Order of two Bloch levels at Γ in a monoclinic lattice with space group Pm

A particle in the infinite continuum has H = −∇² + V, with

V = 0.2 C₁ + 0.2 C₂ + 0.3 C₃ − 0.1 C₄
C₁ = cos y
C₂ = sin x
C₃ = cos x cos y
C₄ = sin z

The coordinates are the phases bᵢ·r of the cell's reciprocal basis, so ∇² = ∂x² + 0.5∂x∂z + 0.75∂y² + 2∂z², with energies in units of ħ²b₁²/2m. Reciprocal vectors G = (h, j, l) have integer entries, and |G|² = h² + 0.5hl + 0.75j² + 2l².

At Bloch vector k = (0, 0, 0), sector A is even under (x, y, z) → (x, −y, z). Sector B is odd under (x, −y, z). Bound their lowest levels, E_A and E_B, and Δ = E_B − E_A.

Bounds are rounded outwards (lower ones down, upper ones up). Percentages and bounds on Δ come from the printed numbers.

Term by term V ≥ −(0.2×1 + 0.2×1 + 0.3×1 + 0.1×1) = −0.8, and subdividing the cell proves V ≥ v = −0.661.

Sector A has symmetrized waves of kinetic energy 0, 0.75, 1, …, of which ten are needed.

function | kinetic energy t | mean square
f₁ = 1 | 0 | 1
f₂ = cos y | 0.75 | 1/2
f₃ = cos x | 1 | 1/2
f₄ = sin x | 1 | 1/2
f₅ = cos x cos y | 1.75 | 1/4
f₆ = sin x cos y | 1.75 | 1/4
f₇ = sin z | 2 | 1/2
f₈ = cos y sin z | 2.75 | 1/4
f₉ = cos 2y | 3 | 1/2
f₁₀ = cos x cos 2y | 4 | 1/4

C₁f₁ = f₂
C₂f₁ = f₄
C₃f₁ = f₅
C₄f₁ = f₇
Vf₁ = 0.2 f₂ + 0.2 f₄ + 0.3 f₅ − 0.1 f₇
C₁f₂ = (1/2) f₁ + (1/2) f₉
C₂f₂ = f₆
C₃f₂ = (1/2) f₃ + (1/2) f₁₀
C₄f₂ = f₈
Vf₂ = 0.1 f₁ + 0.15 f₃ + 0.2 f₆ − 0.1 f₈ + 0.1 f₉ + 0.15 f₁₀

So f₁ has energy θ = 0, and squared couplings (after normalization) w₂ = 0.2²/2 = 0.02, w₄ = 0.2²/2 = 0.02, w₅ = 0.3²/4 = 0.0225 and w₇ = 0.1²/2 = 0.005. Orthogonal to f₁ and f₂, H ≥ t + v ≥ 1 − 0.661 = 0.339. So E = −0.095 is a lower bound if the Schur complement of H − E on f₁ and f₂ is nonnegative. Each other function lowers that by at most the product of its couplings over t + v − E, which leaves [[a, b], [b, c]], with
a = 0.095 − 0.02/0.434 − 0.0225/1.184 − 0.005/1.434 ≥ 0.0264
c = 0.4225 − 0.01125/0.434 − 0.01/1.184 − 0.0025/2.184 − 0.005/2.434 − 0.005625/3.434 ≥ 0.3832
b = 0.1
As a > 0 and ac ≥ b², E_A ≥ −0.095. From above, f₁ + u f₂ has energy (0.2 u + 0.375 u²)/(1 + 0.5 u²), and u = −0.26 gives E_A ≤ −0.025.

Sector B starts at t = 0.75, 1.75, 1.75, …, of which ten are needed.

function | t | mean square
g₁ = sin y | 0.75 | 1/2
g₂ = sin x sin y | 1.75 | 1/4
g₃ = sin y sin z | 2.75 | 1/4
g₄ = sin 2y | 3 | 1/2
g₅ = cos(x − z) sin y | 3.25 | 1/4
g₆ = sin x sin 2y | 4 | 1/4
g₇ = cos x sin 2y | 4 | 1/4
g₈ = cos(x + z) sin y | 4.25 | 1/4
g₉ = cos 2x sin y | 4.75 | 1/4
g₁₀ = sin 2x sin 2y | 7 | 1/4

C₁g₁ = (1/2) g₄
C₂g₁ = g₂
C₃g₁ = (1/2) g₇
C₄g₁ = g₃
Vg₁ = 0.2 g₂ − 0.1 g₃ + 0.1 g₄ + 0.15 g₇
C₁g₂ = (1/2) g₆
C₂g₂ = (1/2) g₁ − (1/2) g₉
C₃g₂ = (1/4) g₁₀
C₄g₂ = (1/2) g₅ − (1/2) g₈
Vg₂ = 0.1 g₁ − 0.05 g₅ + 0.1 g₆ + 0.05 g₈ − 0.1 g₉ + 0.075 g₁₀

Here θ = 0.75, and w₂ = 0.2²/2 = 0.02, w₃ = 0.1²/2 = 0.005, w₄ = 0.1² = 0.01 and w₇ = 0.15²/2 = 0.01125. Keeping g₁ and g₂, with E = 0.7163 below 1.75 − 0.661:
a = 0.0337 − 0.005/1.3727 − 0.01/1.6227 − 0.01125/2.6227 ≥ 0.0196
c = 0.51685 − 0.00125/1.8727 − 0.005/2.6227 − 0.00125/2.8727 − 0.005/3.3727 − 0.0028125/5.6227 ≥ 0.51185
b = 0.1
As a > 0 and ac ≥ b², E_B ≥ 0.7163. From above, g₁ + u g₂ has energy (0.75 + 0.2 u + 0.875 u²)/(1 + 0.5 u²), and u = −0.2 gives E_B ≤ 0.7304.

So far 0.7413 ≤ Δ ≤ 0.8254, which already puts A lower. Now let P project on a sector's n functions of least kinetic energy, listed above or not. Ritz's upper bound ignores the rest. Schur's lower bound keeps the couplings to them, but lowers V to −0.661 among them. Aronszajn's lowers W = V + 0.661 ≥ 0 to WP(PWP)⁻¹PW, and also bounds the second level, which Temple's inequality needs.

sector | n | Ritz (upper) | Schur | Aronszajn | Temple | (upper − best lower)/splitting | time
A | 1 | 0.00 | −0.15 | −0.13 | −0.42 | 17% | 4 ms
A | 4 | −0.044 | −0.071 | −0.069 | −0.089 | 3.2% | 5 ms
A | 10 | −0.06093 | −0.06184 | −0.06180 | −0.06450 | 0.11% | 5 ms
A | 23 | −0.06155 | −0.06169 | −0.06169 | −0.06235 | 0.018% | 6 ms
A | 56 | −0.06167049 | −0.06167063 | −0.06167063 | −0.06167213 | 1.8×10⁻⁵% | 10 ms
B | 1 | 0.750 | 0.686 | 0.691 | 0.613 | 7.5% | 4 ms
B | 3 | 0.731 | 0.716 | 0.716 | 0.703 | 1.9% | 4 ms
B | 8 | 0.7236 | 0.7190 | 0.7191 | 0.7116 | 0.58% | 4 ms
B | 18 | 0.720000 | 0.719940 | 0.719941 | 0.719667 | 0.0075% | 5 ms
B | 41 | 0.71994758 | 0.71994682 | 0.71994683 | 0.71994061 | 9.6×10⁻⁵% | 8 ms

Hence 0.78161732 ≤ Δ ≤ 0.78161821, and A is lower. Among all the levels at this k (uncertified), E_A is band 1 and E_B is band 3.

First-order perturbation theory gives Δ = 0.75. Second order gives 0 − 0.02/0.75 − 0.02/1 − 0.0225/1.75 − 0.005/2 ≈ −0.062024 for A, which is provably too low, by about 0.045% of |Δ|. For B it gives 0.75 − 0.02/1 − 0.005/2 − 0.01/2.25 − 0.01125/3.25 ≈ 0.719594, which is provably too low, by about 0.045% of |Δ|.

Against E_A ≈ −0.061671, at n = 10 the Ritz value, −0.060930, is 0.000741 too high and the Schur bound, −0.061835, is 0.000164 too low. The omitted part of the state has mean kinetic energy 3.5 and mean potential −0.07 (uncertified), where the bound assumes −0.661. Giving every omitted function the least of their kinetic energies, 2.75, makes the Schur bound −0.062177, which multiplies its error by 3.1. Using the floor −0.8 instead makes the Schur bound −0.061883, which multiplies its error by 1.3.